Local-energy lower bounds in the Pᵉ sector of charges −2, −1, +3 with masses 1, 6, 2

Particles 1, 2 and 3 have charges −2, −1, +3 and masses 1, 6, 2, and move in continuous space. With ħ = 1,
H = p₁²/2 + p₂²/12 + p₃²/4 − 6/r₁ − 3/r₂ + 2/r₁₂,
where r₁ and r₂ are measured from particle 3 and p₃ = −p₁ − p₂.
The Pᵉ sector has L = 1 and even parity. It has no s orbitals, so its continuum starts at E∞ = −3, the 2p energy of the pair (1, 3), whose reduced mass is 2/3. Bound the bottom E₁ of its spectrum from below without knowing any higher level, with gaps relative to the binding energy B = E∞ − E₁.

Bounds and the final range are rounded outwards (lower ends down, upper ends up). Gaps come from the printed numbers.

Barta's inequality. Every function of the sector with L_z = 1 is A times a function of r₁, r₂, r₁₂, with wⱼ = xⱼ + iyⱼ and A = w₁z₂ − z₁w₂. Take φ = N exp(−S) with N = A, which needn't be normalizable. Writing ψ = φf gives ⟨H⟩ = ∫ |φ|² Σᵢ|∇ᵢf|²/(2mᵢ) + ⟨Hφ/φ⟩, so E₁ is at least the infimum of the local energy Hφ/φ = V + Σᵢ(ΔᵢS − |∇ᵢS|² + 2∇ᵢS·∇ᵢN/N)/(2mᵢ), as the kinetic energy annihilates N. The poles of the potential V cancel if S's slope in each distance is exactly that pair's reduced mass times its attraction, divided by 1 plus the order of N's zero where that pair meets, here (2/3) × 6/2, 1.5 × 3/2 and −(6/7) × 2/2. That gives S₀ = 2r₁ + 2.25r₂ − (6/7)r₁₂ and, with θᵢ the angle at particle i,
Hφ/φ = −573/112 + (12/7) cos θ₁ + (9/28) cos θ₂ − 2.25 cos θ₃.
This is least on a straight line, since a stationary triangle would need all three cosines' coefficients to share a strict sign. With particle 1, 2 or 3 in the middle it is −981/112, −669/112 or −93/112, so E₁ ≥ −981/112. Dropping the repulsion and p₃² gives −11.25, which is worse. From above, 126 Hylleraas terms give E₁ ≤ −3.4992, which sets the scale B ≈ 0.4992.

Cubic corrections. Take S = S₀ + P/(ℓ² + r₁² + r₂²) with ℓ = 2, where the cubic P leaves those slopes unchanged wherever two particles meet. Hφ/φ is concave in P, so the best P solves a convex problem. Its terms were dropped one at a time, always the one least missed on a sample of triangles. The table admits them in the reverse order, and gives the best bound so far:
term added | E₁ ≥ | gap/B
r₁₂² | −981/112 | 11
r₂(r₁² − r₁₂²) | −6.82 | 6.7
r₁³ | −6.03 | 5.1
r₂³ | −5.99 | 5.0
r₁₂³ | −5.84 | 4.7
[r₁r₂(r₁ + r₂ − r₁₂) + r₁₂(r₁² + r₂²)/2] | −5.72 | 4.4
r₁(r₂² − r₁₂²) | −4.91 | 2.8
r₁² | −4.73 | 2.5
r₂² | −4.62 | 2.2
r₁₂(r₁² − r₂²) | −4.58 | 2.2
With all the terms, ℓ = 0.4 gives −4.83, ℓ = 0.9 gives −4.65, ℓ = 5 gives −5.55 and ℓ = 10 gives −6.9.

Certificates. Clearing denominators turns Hφ/φ − E into a polynomial of degree 11, and its Bernstein coefficients are checked to be nonnegative on boxes of size and shape that cover all triangles, however large. With P's coefficients rounded, which can cost a little,
P = 1.4r₁₂² − 0.84r₂(r₁² − r₁₂²) proves E₁ ≥ −6.83;
P = 2.5r₁₂² − 0.83r₁³ − 0.65r₂³ − 0.38r₁₂³ − 0.79r₂(r₁² − r₁₂²) + 0.45[r₁r₂(r₁ + r₂ − r₁₂) + r₁₂(r₁² + r₂²)/2] proves E₁ ≥ −5.76;
P = 1.11r₁² + 2.28r₂² + 2.19r₁₂² − 1.44r₁³ − 2.03r₂³ − 1.13r₁₂³ − 1.28r₁(r₂² − r₁₂²) − 1.61r₂(r₁² − r₁₂²) + 1.55[r₁r₂(r₁ + r₂ − r₁₂) + r₁₂(r₁² + r₂²)/2] proves E₁ ≥ −4.63. On a few triangles, the local energy of S₀ compares as follows with that for the last P, whose three parts use the unrounded slopes:
r₁, r₂, r₁₂ | Hφ/φ for S₀ | S's three slopes | V | terms linear in S | quadratic term | Hφ/φ
0.7, 1.4, 2.1 | −0.8 | 2.06, 2.04, 0.361 | −9.76 | 10.35 | −3.40 | −2.81
0.7, 3.5, 2.8 | −8.8 | 2.00, 0.211, 0.836 | −8.7 | 9.2 | −2.0 | −1.5
0.7, 3.5, 4.2 | −0.8 | 2.21, 0.641, 0.310 | −8.952 | 9.616 | −3.874 | −3.210
1.4, 0.7, 0.7 | −6.0 | 1.31, 2.31, 0.0531 | −5.71 | 7.17 | −4.64 | −3.18
1.4, 7, 7 | −4.9 | 2.19, 0.216, 0.448 | −4.4 | 4.7 | −3.9 | −3.6
2.8, 3.5, 0.7 | −8.8 | 1.60, 0.912, −0.247 | −0.1429 | 1.5063 | −3.3208 | −1.9574
3.5, 1.4, 2.8 | −5.1 | 0.436, 2.19, 0.615 | −3.14 | 2.72 | −2.45 | −2.87
4.2, 5.6, 7 | −3.8 | 1.46, 0.752, 0.418 | −1.7 | 0.9 | −2.3 | −3.1

What holds the cubic bound down at ℓ = 2. The dual optimum (uncertified) is a distribution over the triangles where Hφ/φ is least. Each row merges nearby triangles and shows the heaviest:
weight | r₁, r₂, r₁₂
60% | 1.22, 1.65, 2.22
17% | 0.624, 0.624, ≈ 0 (flat)
9% | 1.26, 0.13, 1.13 (flat)
8% | infinitely large, as 1.00 : 1.00 : ≈ 0 (flat)
5% | infinitely large, as ≈ 0 : 1.00 : 1.00 (flat)
1% | ≈ 0, 1.58, 1.58 (flat)
< 1% | all others

Higher degrees. Take S = S₀ + P/(ℓ² + r₁² + r₂²)ⁿ, with P of degree 2n + 1 and ℓ from a coarse scan:
n | coefficients | ℓ | E₁ ≥ | gap/B | seconds
1 | 10 | 2 | −4.58 | 2.2 | 0.5
2 | 40 | 2 | −3.607 | 0.22 | 4
3 | 98 | 2 | −3.5117 | 0.025 | 20
So −3.5117 ≤ E₁ ≤ −3.4992. The binding energy lies between 0.4992 and 0.5117.